Density-matrix bounds for BNSi as B–N–Si bends, (8e, 8o)

The model geometry is linear, with these bond lengths in Å: B–N 1.37; Si–N 1.59. From there the angle B–N–Si is set to θ = 90°, 105°, 120°, 135°, 150°, 165° and 180°. At each point H is the Coulomb Hamiltonian of 8 electrons in the 8 natural orbitals of a ¹A′ CASSCF/cc-pVDZ solution, with 9 inner orbitals (8 a′, 1 a″) kept full. This finite model is defined by its integrals in double precision, and its lower bounds say nothing about the continuum.

Orbitals at 165° (Cs labels; main atomic weights):
1 (a′): on Si; Si 3s 77%, Si 3p 17%
2 (a″): π(B–N, Si–N); N 2p 69%, Si 3p 21%
3 (a′): in-plane π(B–N, Si–N); N 2p 68%, Si 3p 20%
4 (a′): on B; B 2s 70%, B 2p 28%
5 (a″): B 2pπ
6 (a′): B 2p
7 (a′): in-plane π*(Si–N); Si 3p 67%, N 2p 24%
8 (a″): π*(Si–N); Si 3p 67%, N 2p 26%

E(θ) is H's lowest singlet eigenvalue, in millihartree (mEh) from −368.002 hartree. The correlation energy will mean its depth below the restricted Hartree–Fock solution of H that is reached from Φ, the closed-shell determinant of these orbitals with most weight in that state. How do the lower bounds hold up along this path, and do MP2 or coupled cluster fall below them?

Energy bounds are rounded outwards (lower ones down, upper ones up), and MP2, CCSD and CCSD(T) energies towards E. The bounds' gaps, and the percentages that follow, come from the printed numbers.

⟨H⟩ is linear in the one- and two-electron density matrices (the moments), so its minimum under conditions that every state obeys is a lower bound, here certified in interval arithmetic. The minimizing moments are called the optimum. With annihilators a, occupations n = a†a and their total N, ⟨B†B⟩ ≥ 0 for any linear combination B of monomials aa (D), a†a† (Q) or a†a (G). For aaa (T1) or a†aa (T2), the three-electron terms cancel in ⟨B†B + BB†⟩ ≥ 0. The moments are spin-invariant, and obey the sum rules ⟨X(N − 8)⟩ = ⟨XS_z⟩ = 0 for X = 1 or a†a.

Full CI gives the trial state Ψ (¹A′), which is numerically exact, so the gaps below are the lower bounds' own slack.
θ | natural occupations | weight of Φ | correlation energy | E ≤
90° | 2.00 1.96 1.95 1.90 0.09 0.06 0.03 0.02 | 0.91 | 91.3 | −63.643
105° | 2.00 1.95 1.95 1.90 0.07 0.06 0.04 0.03 | 0.90 | 92.1 | −76.681
120° | 1.99 1.95 1.95 1.89 0.06 0.06 0.04 0.04 | 0.90 | 92.6 | −84.514
135° | 1.99 1.95 1.95 1.89 0.06 0.06 0.05 0.04 | 0.90 | 93.0 | −89.198
150° | 1.99 1.95 1.95 1.89 0.06 0.06 0.05 0.05 | 0.90 | 93.1 | −91.905
165° | 1.99 1.95 1.95 1.88 0.06 0.06 0.05 0.05 | 0.89 | 93.1 | −93.355
180° | 1.99 1.95 1.95 1.88 0.06 0.06 0.05 0.05 | 0.89 | 93.1 | −93.825

Lower bounds, with each gap as a share of the correlation energy:
θ | DQ | DQG | DQG+T1 | DQG+T1+T2
90° | −420 (390%) | −80.64 (19%) | −69.81 (6.8%) | −64.426 (0.86%)
105° | −518 (479%) | −94.89 (20%) | −82.70 (6.5%) | −77.524 (0.92%)
120° | −575 (530%) | −103.34 (20%) | −90.46 (6.4%) | −85.384 (0.94%)
135° | −629 (580%) | −109.11 (21%) | −95.56 (6.8%) | −90.149 (1.0%)
150° | −681 (633%) | −112.5 (22%) | −98.65 (7.2%) | −92.907 (1.1%)
165° | −721 (674%) | −114.1 (22%) | −100.28 (7.4%) | −94.366 (1.1%)
180° | −736 (690%) | −114.4 (22%) | −100.80 (7.5%) | −94.832 (1.1%)
mean seconds | 0.1 | 0.2 | 0.5 | 4.2

Next is the DQG optimum, uncertified. An eigenvalue is the least value of a condition's mean square over B with coefficients of norm 1 (– if above −10⁻⁵).
θ | DQG gap | largest difference from Ψ's occupations | T1 eigenvalue | T2 eigenvalue | gap closed by T1
90° | 16.997 | 0.017 | −0.022 | −0.035 | 64%
105° | 18.209 | 0.018 | −0.026 | −0.043 | 67%
120° | 18.826 | 0.016 | −0.028 | −0.048 | 68%
135° | 19.912 | 0.016 | −0.029 | −0.051 | 68%
150° | 20.595 | 0.016 | −0.030 | −0.052 | 67%
165° | 20.745 | 0.017 | −0.030 | −0.054 | 67%
180° | 20.575 | 0.017 | −0.031 | −0.054 | 66%

At 90°, Ψ has the leading weights |22220000⟩ 0.905, |22202000⟩ 0.021, |21121100⟩ 0.0090 (digits are occupations of that point's natural orbitals, in order). The DQG optimum violates T2, for example on orbitals 2 [in-plane π(B–N, Si–N)], 3 [π(B–N, Si–N)], 5 [in-plane π*(B–N)] and 6 [π*(B–N)]. Take B₁ = a†₅↓a₆↑a₂↑ and B₂ = a†₂↓a₃↑a₂↑ (braces are anticommutators).
rounded mean of | Ψ | DQG
{B₁†, B₁} = n₂↑(1−n₅↓)n₆↑ + (1−n₂↑)n₅↓(1−n₆↑) = n₅↓ − n₂↑n₅↓ + n₂↑n₆↑ − n₅↓n₆↑ | 0.029 | 0.024
{B₂†, B₂} = n₂↑(1−n₂↓)n₃↑ + (1−n₂↑)n₂↓(1−n₃↑) | 0.008 | 0.001
{B₁†, B₂} = [n₂↑ + (1−n₂↑)]a†₂↓a†₆↑a₅↓a₃↑ = a†₂↓a†₆↑a₅↓a₃↑ | 0.008 | 0.011
In the last column the cross term's size exceeds the Cauchy–Schwarz limit √(0.024×0.001) = 0.005. For B = B₁ − 2B₂, ⟨B†B + BB†⟩ = 0.024 + 4×0.001 − 4×0.011 = −0.016, against 0.029 in Ψ. Alone, this 2×2 block, the better of two tried, gives E ≥ −80.42, closing 1.3% of the gap.

At 165°, where the DQG gap is largest in mEh, Ψ has the leading weights |22220000⟩ 0.894, |22202000⟩ 0.027, |22200200⟩ 0.027. The DQG optimum violates T2, for example on orbitals 2 [π(B–N, Si–N)], 4 [on B] and 5 [B 2pπ]. Take B₁ = a†₅↓a₄↓a₂↑ and B₂ = a†₄↑a₅↑a₂↑.
rounded mean of | Ψ | DQG
{B₁†, B₁} = n₂↑n₄↓(1−n₅↓) + (1−n₂↑)(1−n₄↓)n₅↓ = n₅↓ + n₂↑n₄↓ − n₂↑n₅↓ − n₄↓n₅↓ | 0.919 | 0.952
{B₂†, B₂} = n₂↑(1−n₄↑)n₅↑ + (1−n₂↑)n₄↑(1−n₅↑) | 0.050 | 0.016
{B₁†, B₂} = [n₂↑ + (1−n₂↑)]a†₄↑a†₄↓a₅↓a₅↑ = a†₄↑a†₄↓a₅↓a₅↑ | −0.164 | −0.176
In the last column the cross term's size exceeds the Cauchy–Schwarz limit √(0.952×0.016) = 0.123. For B = B₁ + 4B₂, ⟨B†B + BB†⟩ = 0.952 + 16×0.016 − 8×0.176 = −0.200, against 0.407 in Ψ. Alone, this 2×2 block gives E ≥ −113.5, closing 2.9% of the gap.

That optimum also violates T1, for example on orbitals 4 [on B], 5 [B 2pπ], 6 [B 2p] and 8 [π*(Si–N)]. Take B₁ = a₈↑a₅↓a₅↑, B₂ = a₈↑a₆↓a₆↑ and B₃ = a₈↑a₄↓a₄↑.
rounded mean of | Ψ | DQG
{B₁†, B₁} = n₅↑n₅↓n₈↑ + (1−n₅↑)(1−n₅↓)(1−n₈↑) = 1 − n₅↑ − n₅↓ − n₈↑ + n₅↑n₅↓ + n₅↑n₈↑ + n₅↓n₈↑ | 0.945 | 0.965
{B₂†, B₂} = n₆↑n₆↓n₈↑ + (1−n₆↑)(1−n₆↓)(1−n₈↑) | 0.945 | 0.960
{B₃†, B₃} = n₄↑n₄↓n₈↑ + (1−n₄↑)(1−n₄↓)(1−n₈↑) | 0.079 | 0.044
{B₁†, B₂} = [n₈↑ + (1−n₈↑)]a†₅↑a†₅↓a₆↓a₆↑ = a†₅↑a†₅↓a₆↓a₆↑ | 0.029 | 0.031
{B₁†, B₃} = [n₈↑ + (1−n₈↑)]a†₅↑a†₅↓a₄↓a₄↑ = a†₅↑a†₅↓a₄↓a₄↑ | −0.164 | −0.176
{B₂†, B₃} = [n₈↑ + (1−n₈↑)]a†₆↑a†₆↓a₄↓a₄↑ = a†₆↑a†₆↓a₄↓a₄↑ | −0.163 | −0.177
For B = B₁ + B₂ + 5B₃, the last column gives ⟨B†B + BB†⟩ = 0.965 + 0.960 + 25×0.044 + 2×0.031 − 10×0.176 − 10×0.177 = −0.443, against 0.653 in Ψ. Alone, this 3×3 block gives E ≥ −113.8, closing 1.4% of the gap.

At 180°, Ψ has the leading weights |22220000⟩ 0.893, |22202000⟩ 0.027, |22200200⟩ 0.027. The DQG optimum violates T2, for example on orbitals 2 [π(B–N, Si–N)], 4 [on B] and 5 [B 2pπ]. Take B₁ = a†₅↓a₄↓a₂↑ and B₂ = a†₄↑a₅↑a₂↑.
rounded mean of | Ψ | DQG
{B₁†, B₁} = n₂↑n₄↓(1−n₅↓) + (1−n₂↑)(1−n₄↓)n₅↓ = n₅↓ + n₂↑n₄↓ − n₂↑n₅↓ − n₄↓n₅↓ | 0.919 | 0.952
{B₂†, B₂} = n₂↑(1−n₄↑)n₅↑ + (1−n₂↑)n₄↑(1−n₅↑) | 0.050 | 0.016
{B₁†, B₂} = [n₂↑ + (1−n₂↑)]a†₄↑a†₄↓a₅↓a₅↑ = a†₄↑a†₄↓a₅↓a₅↑ | −0.165 | −0.177
In the last column the cross term's size exceeds the Cauchy–Schwarz limit √(0.952×0.016) = 0.123. For B = B₁ + 4B₂, ⟨B†B + BB†⟩ = 0.952 + 16×0.016 − 8×0.177 = −0.208, against 0.399 in Ψ. Alone, this 2×2 block, the better of two tried, gives E ≥ −113.9, closing 2.4% of the gap.

MP2, CCSD (iterated from the CISD amplitudes) and CCSD(T) are floating-point values for the same H, on the restricted Hartree–Fock solution that Φ relaxes to.
θ | HOMO–LUMO gap (hartree) | MP2 | CCSD | CCSD(T)
90° | 0.51 | −38.9 | −61.6 | −62.95
105° | 0.55 | −51.6 | −75.00 | −76.12
120° | 0.53 | −58.9 | −82.81 | −84.00
135° | 0.51 | −63.1 | −87.34 | −88.69
150° | 0.50 | −65.5 | −89.9 | −91.40
165° | 0.49 | −66.8 | −91.2 | −92.84
180° | 0.49 | −67.3 | −91.6 | −93.30
All the values shown lie above the upper bounds, and so above E.

One point's lower bound and another's upper bound enclose E(90°) − E(180°), which the trial energies put at 30.182.
conditions | at least | at most | width over that
DQG | −80.64 − (−93.825) = 13.185 | −63.643 − (−114.4) = 50.757 | 124%
DQG+T1 | −69.81 − (−93.825) = 24.015 | −63.643 − (−100.80) = 37.157 | 44%
DQG+T1+T2 | −64.426 − (−93.825) = 29.399 | −63.643 − (−94.832) = 31.189 | 5.9%
Even the last rung cannot show that 180° is lower than 165°.